Frustrating spins 2 on a strip of 4 edge-sharing triangles

All 6 sites have spin s = 2. H = Σ J Sᵢ·Sⱼ over 9 bonds:
J = 4 on 1–3, 2–4, 3–5, 4–6
J = 1 on 2–3, 4–5
J = x on 1–2, 3–4, 5–6
As x rises from 0, bound the first point x* at which the ground state's total spin changes.

Bounds are rounded outwards (lower ones down, upper ones up), and the intercepts and slopes of the states' lines are rounded up. Percentages come from the printed bounds.

Write H = A + xB. For x ≤ 0, Lieb–Mattis applies to the sublattices {1,2,5,6} and {3,4}, of spins 4×2 = 8 and 2×2 = 4, so S = 4. Let E be the lowest energy with S = 4, and F that of the other 12 sectors. Certified diagonalization (<0.1 s) gives, at x = 0:
S | multiplets | energy ≥ | slope ⟨B⟩ ≤
0 | 65 | −73.935 | −9.523
1 | 180 | −75.926 | −5.858
2 | 260 | −78.960 | −0.900
3 | 295 | −82.398 | 4.481
4 | 285 | −85.948 | 10.048
5 | 240 | −73.762 | 10.608
6 | 180 | −59.593 | 10.619
7 | 120 | −43.116 | 10.968
The 5 sectors left out have energy ≥ −24.518.

Split B into solvable pieces:
  S₁·S₂ ≥ −2×(2 + 1) = −6; likewise S₅·S₆
  S₃·S₄ ≥ −2×(2 + 1) = −6
So B ≥ −2×6 − 6 = −18. By Weyl, F ≥ −82.398 − 18x while E's state at x = 0 gives E ≤ −85.947 + 10.048x, so x* ≥ 3.549/28.048 ≥ 0.126.

E and F are concave, so they lie above their chords and below their states' lines ⟨A⟩ + x⟨B⟩. The spin holds while one of E's lines is under F's chords, and has changed once one of F's lines is under E's chords. A coarse scan first finds the spin changed at x = 1, so start there.
x = 1: E ≥ −77.589 with line −82.835 + 5.248x, and F ≥ −84.743 (S = 0) with line −72.854 − 11.887x.
  −85.947 + 10.048x minus F's chord is −3.549 at 0 and 8.844 at 1, so x* ≥ 1×3.549/12.393 ≥ 0.28.
  −72.854 − 11.887x minus E's chord is 13.094 at 0 and −7.152 at 1, so x* ≤ 1×13.094/20.246 ≤ 0.65.
x = 0.5: E ≥ −81.215 with line −85.563 + 8.699x, and F ≥ −80.719 (S = 3) with line −81.735 + 2.033x.
  [0, 0.5] is safe: at worst, at 0.5, −81.213 < −80.719.
  −85.563 + 8.699x minus F's chord is −0.4945 at 0.5 and 7.879 at 1, so x* ≥ 0.5 + 0.5×0.4945/8.3735 ≥ 0.529.
  −81.735 + 2.033x minus E's chord is 0.4965 at 0.5 and −2.113 at 1, so x* ≤ 0.5 + 0.5×0.4965/2.6095 ≤ 0.596.
x = 0.63: E ≥ −80.121 with line −85.223 + 8.1x, and F ≥ −80.629 (S = 2) with line −77.754 − 4.562x.
  −85.563 + 8.699x minus F's chord is −0.4945 at 0.5 and 0.54637 at 0.63, so x* ≥ 0.5 + 0.13×0.4945/1.04087 ≥ 0.561.
  −81.735 + 2.033x minus E's chord is 0.4965 at 0.5 and −0.33321 at 0.63, so x* ≤ 0.5 + 0.13×0.4965/0.82971 ≤ 0.578.
x = 0.57: E ≥ −80.6157 with line −85.4009 + 8.3952x, and F ≥ −80.5925 (S = 3) with line −81.4919 + 1.5782x.
  [0.5, 0.57] is safe: at worst, at 0.57, −80.615 < −80.593.
  −85.4009 + 8.3952x minus F's chord is −0.023136 at 0.57 and 0.517076 at 0.63, so x* ≥ 0.57 + 0.06×0.023136/0.540212 ≥ 0.5725.
  −81.4919 + 1.5782x minus E's chord is 0.023374 at 0.57 and −0.376634 at 0.63, so x* ≤ 0.57 + 0.06×0.023374/0.400008 ≤ 0.5736.

So 0.5725 ≤ x* ≤ 0.5736. The width is 0.19% of the lower end, and Weyl's bound reached 22% of that end. To first order in x, S = 0 would cross at (−73.935 + 85.948)/(10.048 + 9.523) ≈ 0.614. Classical spins start to cant near 0.585. Further diagonalization finds a ground state with S = 3 at x = 0.575; S = 0 at x = 1, 1.5, 2, 3, 5 and 10.